Two-photon Rabi model with a Kerr term: which of two sectors lies lower

A doublet (σz = ±1, σ₊ = σ₋† = |↑⟩⟨↓|) couples to an untruncated oscillator a. In units of a's quantum,
H = a†a + 1.5σz + 0.02a†²a² + 0.4(a² + a†²)(σ₊ + σ₋).
E₁ is the lowest energy among the states that H connects to |0,↓⟩ (no quanta), and E₂ the same for |0,↑⟩. Enclose E₂ − E₁.

Bounds are rounded outwards (lower ones down, upper ones up), and pivots are rounded down. Gaps come from the printed numbers.

First sector. a²σ₊ annihilates |0,↓⟩, and a†²σ₊ and a†²σ₋ alternately generate |0,↓⟩, |2,↑⟩, |4,↓⟩, |6,↑⟩, |8,↓⟩, …. In this chain d(n) = ⟨n|H|n⟩ and β(n) = ⟨n−1|H|n⟩², counting sites from 0.
|4j,↓⟩: d(2j) = 4j − 1.5 + 0.02(4j)(4j−1) = 0.32j² + 3.92j − 1.5, β(2j) = 0.16(4j)(4j−1).
|4j+2,↑⟩: d(2j+1) = (4j+2) + 1.5 + 0.02(4j+2)(4j+1) = 0.32j² + 4.24j + 3.54, β(2j+1) = 0.16(4j+2)(4j+1).
Thus d = −1.5, 3.54, 2.74, 8.1, 7.62, 13.3, 13.14, 19.14, … and β = 0, 0.32, 1.92, 4.8, 8.96, 14.4, 21.12, 29.12, ….

Second sector. a²σ₋ annihilates |0,↑⟩, and a†²σ₋ and a†²σ₊ alternately generate |0,↑⟩, |2,↓⟩, |4,↑⟩, |6,↓⟩, |8,↑⟩, ….
|4j,↑⟩: d(2j) = 4j + 1.5 + 0.02(4j)(4j−1) = 0.32j² + 3.92j + 1.5, β(2j) = 0.16(4j)(4j−1).
|4j+2,↓⟩: d(2j+1) = (4j+2) − 1.5 + 0.02(4j+2)(4j+1) = 0.32j² + 4.24j + 0.54, β(2j+1) = 0.16(4j+2)(4j+1).
Thus d = 1.5, 0.54, 5.74, 5.1, 10.62, 10.3, 16.14, 16.14, … and β = 0, 0.32, 1.92, 4.8, 8.96, 14.4, 21.12, 29.12, ….

In the first sector, ψ = (50, −6, 2, −1) has Σψ² = 2541 and Σdψ² = −3750 + 127.44 + 10.96 + 8.1 = −3603.5, and the links subtract 2(300√0.32 + 12√1.92 + 2√4.8) ≥ 381.4, so ⟨H⟩ ≤ (−3603.5 − 381.4)/2541 ≤ −1.568. For any weight q > 0, a link can lower the energy by at most qψ(n)² + (β/q)ψ(n−1)², by a completed square. So H ≥ diag R, with R(n) = d(n) − q(n) − β(n+1)/q(n+1) and q(0) = 0. In the second sector, q(2j) = 0.8(4j) and q(2j+1) = 0.8(4j+2) give
R(2j) = 0.32j² + 3.92j + 1.5 − 0.8(4j) − 0.2(4j+1) = 0.32j² − 0.08j + 1.3,
R(2j+1) = 0.32j² + 4.24j + 0.54 − 0.8(4j+2) − 0.2(4j+3) = 0.32j² + 0.24j − 1.66.
Beyond site 3, R(n) ≥ R(5) = 0.1 ≥ x = −0.085, so there the pivots of H − x, eliminated inwards by p(n) = d(n) − x − β(n+1)/p(n+1), are at least q(n). From q(4) = 6.4, rounding down:
p(3): 5.185 − 8.96/6.4 → 3.785
p(2): 5.825 − 4.8/3.785 → 4.556
p(1): 0.625 − 1.92/4.556 → 0.203
p(0): 1.585 − 0.32/0.203 → 0.008
All are positive, so E₂ ≥ −0.085 > −1.568 ≥ E₁.

Conversely, for E₂, ψ = (18, −50, 14, −6) has Σψ² = 3056 and Σdψ² = 486 + 1350 + 1125.04 + 183.6 = 3144.64, and the links subtract 2(900√0.32 + 700√1.92 + 84√4.8) ≥ 3326.2, so ⟨H⟩ ≤ (3144.64 − 3326.2)/3056 ≤ −0.059. For E₁, q(2j) = 0.8(4j) and q(2j+1) = 0.8(4j+2) give
R(2j) = 0.32j² + 3.92j − 1.5 − 0.8(4j) − 0.2(4j+1) = 0.32j² − 0.08j − 1.7,
R(2j+1) = 0.32j² + 4.24j + 3.54 − 0.8(4j+2) − 0.2(4j+3) = 0.32j² + 0.24j + 1.34.
Beyond site 3, R(n) ≥ R(4) = −0.58 ≥ x = −1.571, and from q(4) = 6.4:
p(3): 9.671 − 8.96/6.4 → 8.271
p(2): 4.311 − 4.8/8.271 → 3.73
p(1): 5.111 − 1.92/3.73 → 4.596
p(0): 0.071 − 0.32/4.596 → 0.001
Hence 1.483 ≤ E₂ − E₁ ≤ −0.059 + 1.571 = 1.512.

With more digits, and the two gaps' sum relative to the splitting of about 1.50:
last site kept | E₁ | E₂ | both gaps/splitting | decided | time
1 | [−1.5710, −1.5627] | [−1.10, 0.28] | 0.93 | yes | 8 ms
2 | [−1.5707, −1.5686] | [−1.10, 0.00] | 0.73 | yes | 8 ms
3 | [−1.56965, −1.56947] | [−0.084, −0.059] | 0.017 | yes | 7 ms
4 | [−1.569618, −1.569586] | [−0.0750, −0.0717] | 0.0022 | yes | 7 ms
6 | [−1.56960352, −1.56960306] | [−0.074557, −0.074462] | 6.4e-5 | yes | 9 ms
So 1.495046 ≤ E₂ − E₁ ≤ 1.495142 from the last row, against 2.04 without the coupling. The last row's upper states have ⟨a†a⟩ ≈ 0.0389 and ⟨σz⟩ ≈ −0.970, against ⟨a†a⟩ ≈ 2.03 and ⟨σz⟩ ≈ −0.647 (uncertified).

With the couplings scaled by λ:
λ | E₂ − E₁
0.25 | [2.00, 2.01]
0.5 | [1.89, 1.90]
0.75 | [1.72, 1.73]
1 | [1.49, 1.50]
1.25 | [1.18, 1.19]
1.5 | [0.694, 0.695]
2 | [−0.0000179, −0.0000178]
Both levels are continuous in λ, so they cross between λ = 1.5 and 2.